Boundary terms in a cluster bound for the extended Hubbard model on the diamond lattice at n = 7/8

Spin-½ electrons move on an infinite three-dimensional lattice with sites A and B in each cell. Each cell's bonds, with the far end's cell offset in brackets, are A–B, B–A(1,0,0), B–A(0,1,0), B–A(0,0,1). Each site has four bonds.

  H = Σ_bonds [−t T_ij + V n_i n_j] + Σ_sites U d_i,

with T_ij = Σ_σ (c†_iσ c_jσ + h.c.), n_i = n_i↑ + n_i↓ and d_i = n_i↑ n_i↓. Here t = 1, V = 0.5 and U = 4. There are n = 7/8 electrons per site, or 7/4 per cell, and e is the ground-state energy per site.

Take the cluster A010 B010 A011 B100 A110, with sites numbered 1 to 5 in that order. Sites are named by position, so B100 is site B of cell (1,0,0). Which equalities between the means of equivalent operators raise its lower bound on e most, once the weights of H's own terms are optimized?

Bounds are rounded outwards (lower ones down, upper ones up). Gaps and percentages come from the printed numbers.

Averaging a ground state over the lattice's symmetries keeps its energy and gives equivalent terms equal means. All sites are equivalent. So if a cluster operator h has the same total coefficient, for each type of term, as one cell of H − μ Σ n_i, then 2e − 1.75μ = ⟨h⟩, which is at least the lowest level λ of h over all sectors of particle number and Sᶻ. Each bound has its own best μ, and a cluster's means refer to a mixture of the lowest states of h with the right density. The cluster has the bonds 12 23 25 45. Equal weights give
  h = −(T_12 + T_23 + T_25 + T_45) + 1.6(d_1 + d_2 + d_3 + d_4 + d_5) + 0.5(n_1 n_2 + n_2 n_3 + n_2 n_5 + n_4 n_5) − μ[0.4(n_1 + n_2 + n_3 + n_4 + n_5)],
and e ≥ −1.3859 at μ ≈ 2.29. The largest sector has 100 states. Some of the means that should agree are (uncertified)
  d_1 0.096, d_2 0.122, d_4 0.216, d_5 0.159;
  T_12 1.219, T_25 0.694, T_45 1.800;
  n_1 n_2 0.445, n_2 n_5 0.602, n_4 n_5 0.631;
  n_1 0.831, n_2 0.749, n_4 1.051, n_5 0.912.
The optimized weights, at μ = 2.94, round to
  h = −2.58(T_12 + T_23)/2 − 1.37 T_25 − 0.05 T_45 + 0.41(d_1 + d_3)/2 + 6.83 d_2 + 0.14 d_4 + 0.62 d_5 + 1.24(n_1 n_2 + n_2 n_3)/2 + 0.63 n_2 n_5 + 0.13 n_4 n_5 − 1.2(n_1 + n_3)/2 − 3.74 n_2 − 0.13 n_4 − 0.81 n_5.
With 0, 1, 2, … electrons the lowest levels are about 0.00, −4.96, −7.16, −7.267, −7.271, −7.272, −7.20, −7.03, −6.70, −3.38, 4.24. The proved minimum gives e ≥ [−7.2719 + 2.94 × 1.75]/2 ≥ −1.0635. A separate certificate, not shown, has less rounded coefficients, and its own minimum over all particle numbers gives −1.0628.

Upper bounds come from trial states. Uncorrelated sites, filled at random so as to minimize just the on-site terms, have energy 49/64. A Hartree–Fock state with no appreciable local spins and about equal densities on all sites gives e ≤ −0.3015. Separate rods holding 3/4 of the bonds, in matrix-product states of bond dimension 50, give e ≤ −0.1022. A gap is the distance from a lower bound to −0.3015, relative to the energy 49/64 + 0.3015 ≈ 1.0671 gained over the uncorrelated sites.

If operators F and G are equivalent in the lattice, a multiple of F − G may be added to h, and the best one forces ⟨F⟩ = ⟨G⟩. Below, operators are averaged over the permutations generated by (1 3). We write S_i for the spin at i, X_ij = Σ_σ (c†_iσ c_jσ + h.c.) n_i,−σ, S_ij = ½ c†_i σ c_j + h.c. (σ being the Pauli matrices) and R_kij = c†_k↑ c†_k↓ (c_i↓ c_j↑ + c_j↓ c_i↑) + h.c. For the five types of operator whose means disagree most, among simple ones on up to three orbitals, imposing just the most violated relation gives
  n_2 T_13 − n_5 T_24, with mean 0.269: e ≥ −1.0442;
  T_13 − T_24, with mean 0.259: e ≥ −1.0422;
  X_13 − X_24, with mean 0.203: e ≥ −1.0463;
  X_45 − X_54, with mean 0.158: e ≥ −1.0596;
  n_4 T_15 − n_1 T_24, with mean 0.157: e ≥ −1.0582.
Each step below makes such trials and keeps the best, reoptimizing all coefficients. An arrow is a translation, and ~ another symmetry.
step | F | G | their sites | ⟨F⟩, ⟨G⟩ before | both after | lower bound | its rise as a share of the starting gap
1 | T_13 | T_24 | A010 A011 ~ B010 B100 | 0.283, 0.024 | 0.060 | −1.0422 | 2.7%
2 | n_2 T_15 | n_5 T_24 | B010 A010 A110 ~ A110 B010 B100 | 0.072, −0.187 | −0.022 | −1.0300 | 1.6%
3 | S_4·S_15 | S_1·S_24 | B100 A010 A110 ~ A010 B010 B100 | 0.203, 0.078 | 0.090 | −1.0263 | 0.5%
4 | X_13 | X_42 | A010 A011 ~ B100 B010 | 0.201, 0.094 | 0.100 | −1.0232 | 0.4%
5 | S_5·S_24 | S_2·S_13 | A110 B010 B100 ~ B010 A010 A011 | −0.248, −0.302 | −0.274 | −1.0164 | 0.9%
6 | X_15 | X_13 | A010 A110 ~ A010 A011 | 0.191, 0.087 | 0.132 | −1.0129 | 0.5%
7 | X_52 | X_54 | A110 B010 ~ A110 B100 | 0.474, 0.412 | 0.453 | −1.0110 | 0.2%
8 | n_1 S_4·S_5 | n_4 S_1·S_2 | A010 B100 A110 ~ B100 A010 B010 | −0.085, −0.142 | −0.145 | −1.0099 | 0.1%
9 | X_42 | X_24 | B100 B010 ~ B010 B100 | 0.139, 0.094 | 0.115 | −1.0061 | 0.5%
10 | R_524 | R_213 | A110 B010 B100 ~ B010 A010 A011 | 0.278, 0.235 | 0.250 | −1.0030 | 0.4%
11 | R_412 | R_145 | B100 A010 B010 ~ A010 B100 A110 | −0.035, −0.096 | −0.044 | −1.0023 | 0.1%
12 | X_52 | X_45 | A110 B010 ~ B100 A110 | 0.460, 0.401 | 0.458 | −1.0014 | 0.1%
13 | n_1 n_4 n_5 | n_1 n_2 n_4 | A010 B100 A110 ~ A010 B010 B100 | 0.539, 0.485 | 0.486 | −1.0008 | 0.1%
14 | S_4·S_25 | S_2·S_45 | B100 B010 A110 ~ B010 B100 A110 | −0.049, −0.072 | −0.061 | −1.0002 | 0.1%
15 | R_245 | R_425 | B010 B100 A110 ~ B100 B010 A110 | 0.069, 0.050 | 0.061 | −0.9997 | 0.1%

At step 9 the largest mismatch, 0.072 between X_41 and X_14, would have gained 0.0006, against 0.0038 for the one kept.

Optimizing the weights of H's terms imposes 10 relations and gives −1.0628. Whole families, with P_ij = c†_i↑ c†_i↓ c_j↓ c_j↑ + h.c. and Y_ij = Σ_σ (c†_iσ c_jσ + h.c.)(n_i,−σ − n_j,−σ)², add to that:
family | more relations | lower bound | share of that gap closed
+ X_ij | 10 | −1.0162 | 6.1%
+ n_k T_ij | 10 | −1.0243 | 5.1%
+ R_kij | 10 | −1.0299 | 4.3%
+ S_k·S_ij | 10 | −1.0306 | 4.2%
+ d_k S_i·S_j | 10 | −1.0315 | 4.1%
+ T_ij | 2 | −1.0320 | 4.0%
+ d_k T_ij | 10 | −1.0341 | 3.8%
+ n_k S_i·S_j | 10 | −1.0374 | 3.3%
+ S_i·S_j | 4 | −1.0498 | 1.7%
+ n_i d_j | 10 | −1.0504 | 1.6%
+ Y_ij | 4 | −1.0556 | 0.9%
+ P_ij | 4 | −1.0561 | 0.9%
+ d_i d_j | 4 | −1.0567 | 0.8%
+ n_i n_j | 2 | −1.0606 | 0.3%
+ n_k n_i n_j | 3 | −1.0619 | 0.1%
+ the families on up to two orbitals together | 40 | −1.0034 | 7.8%
+ the families on up to three orbitals together | 103 | −0.9907 | 9.5%
The first eight families' largest mismatches at the optimized weights are X_13 0.212 against X_24 0.009; n_2 T_13 0.020 against n_5 T_24 −0.249; R_514 0.098 against R_214 0.003; S_4·S_15 0.209 against S_1·S_24 0.110; d_1 S_2·S_3 0.004 against d_2 S_4·S_5 −0.025; T_13 0.283 against T_24 0.024; d_2 T_45 0.134 against d_1 T_23 0.080; n_1 S_2·S_3 −0.121 against n_2 S_4·S_5 −0.195.
The last row took 7 s from a warm start, and the 15 chosen relations reach 88% of its gain over their starting point.

The gap 0.6892 of the best bound splits among the terms of H by the difference of their uncertified means:
term | coefficient per site | mean in the bound | in the best trial state | part of the gap
d_i | 4 | 0.136 | 0.191 | 0.220
T_ij | −2 | 1.084 | 0.869 | 0.430
n_i n_j | 1 | 0.632 | 0.671 | 0.039

Result: −0.9907 ≤ e ≤ −0.3015, a gap of 65%. The lower bound comes from adding the families on up to three orbitals together, by a separate certificate that is not shown.